9 repelling beads joined by 12 springs

Classical beads a to i move in a plane. Each of the springs ab, ad, bc, bi, cd, ch, de, ef, eh, fg, fi, gh has the energy r²/2, and each of the 36 pairs of beads adds 1/r², r being their distance. Springs can cross. Enclose the lowest energy E₀.

Bounds are rounded outwards (lower ones down, upper ones up), the best c down, and energies in other dimensions up. Unless stated otherwise, gaps come from the printed bounds.

For any w > 0, 1/r² ≥ m(w) − wr²/2 with m = √(2w), and equality at w = 2/r⁴. Giving each pair a weight w leaves Σ m(w) plus a quadratic form in the positions, with the matrix Ω = L − L(w), where L is the springs' graph Laplacian and L(w) that of the weights. So Ω ⪰ 0 proves E₀ ≥ Σ m(w).

Equal weights. The degrees are 2, 3, 3, 3, 3, 3, 2, 3, 2, and det(λ − L) = λ(λ⁴ − 11λ³ + 42λ² − 64λ + 31)(λ⁴ − 13λ³ + 58λ² − 104λ + 63). Its lowest nonzero root, 0.9047, must cover the eigenvalue 9w of L(w), so w = 0.1005 (rounded down) and E₀ ≥ 16.13.

Paths. There are 12, 15, 8, 1 pairs at graph distances D = 1, 2, 3, 4. Try w = c/D⁴. By Cauchy–Schwarz a pair's r² is at most D times the sum of r² along a shortest path, so it loads each spring there by c/D³, shared equally among such paths. The loads, divided by c, are
ch de: 1 + 3/8 + (31/12)/27 + (2/5)/64 = 1.4769
bi fi: 1 + 3/8 + (5/2)/27 + (1/5)/64 = 1.4707
bc ef: 1 + 3/8 + (9/4)/27 + (1/5)/64 = 1.4615
ad gh: 1 + 2/8 + (7/4)/27 + (3/5)/64 = 1.3242
ab fg: 1 + 2/8 + (17/12)/27 + (2/5)/64 = 1.3087
cd eh: 1 + 2/8 + (3/2)/27 + (1/5)/64 = 1.3087
Loads up to 1 keep Ω ⪰ 0, so c ≈ 0.6771. The unrounded c gives m ≈ 1.1637, 0.2909, 0.1293, 0.0727 and E₀ ≥ 19.43. Testing Ω directly allows c = 0.7726, for 20.76.

Free weights. E is convex in the Gram matrix of the beads, so its minimum in 8 dimensions is easy to find, and its unrounded distances give the best w, here rounded down.
pairs | D | r | w | m | r in 2D
ab fg | 1 | 1.326 | 0.647 | 1.1375 | 1.28–1.35
ad gh | 1 | 1.326 | 0.646 | 1.1367 | 1.25–1.35
bc ef | 1 | 1.404 | 0.515 | 1.0149 | 1.31–1.88
bi fi | 1 | 1.391 | 0.534 | 1.0334 | 1.36–1.39
cd eh | 1 | 1.314 | 0.671 | 1.1584 | 1.06–1.22
ch de | 1 | 1.396 | 0.526 | 1.0257 | 1.38–1.72
ac eg | 2 | 1.838 | 0.175 | 0.5916 | 1.71–2.28
ae cg | 2 | 2.470 | 0.0536 | 0.3274 | 2.51–2.55
ai gi | 2 | 2.430 | 0.0573 | 0.3385 | 2.61–2.68
bd fh | 2 | 1.796 | 0.192 | 0.6197 | 1.36–1.98
bf | 2 | 2.288 | 0.0729 | 0.3818 | 2.15
bh df | 2 | 2.453 | 0.0552 | 0.3323 | 2.64–2.93
ce | 2 | 1.754 | 0.211 | 0.6496 | 1.23
ci ei | 2 | 2.219 | 0.0825 | 0.4062 | 1.74–2.78
dh | 2 | 1.991 | 0.127 | 0.5040 | 2.37
af bg | 3 | 3.033 | 0.0236 | 0.2173 | 3.09–3.41
ah dg | 3 | 2.987 | 0.0251 | 0.2241 | 3.36–3.46
be cf | 3 | 2.301 | 0.0713 | 0.3776 | 1.48–2.53
di hi | 3 | 2.520 | 0.0495 | 0.3146 | 2.65–2.89
ag | 4 | 3.834 | 0.00925 | 0.1360 | 4.21
Ω has the diagonal 0.363, 0.889, 0.695, 0.708, 0.695, 0.889, 0.363, 0.708, 0.553, and exact elimination finds only the positive pivots 0.363, 0.546, 0.429, 0.179, 0.184, 0.01, 0.005, 0.001. So E₀ ≥ 22.18. Weights of 14 digits (<0.01 s) give 22.19, and with the best of 150 descents in 2D,
22.19 ≤ E₀ ≤ 23.38.

Relative to the upper bound, the gap is 31% with equal weights, 17% with paths, 11% with the best c and 5.1% with free weights. The relaxed optimum spans 3 dimensions (numerically), with Σx² = 11.4, 5.15, 2.12 along its principal axes. The trial has Σx² = 14.1, 6.83. Of the gap, from unrounded values, 5.3% is the quadratic form Ω, and the tangents lose 94.7%, led by the rows of bc (16.2%), ce (14.7%) and be (13.8%). The best energies found in 1D (35.45) and in 3D (22.20) obey the same bound.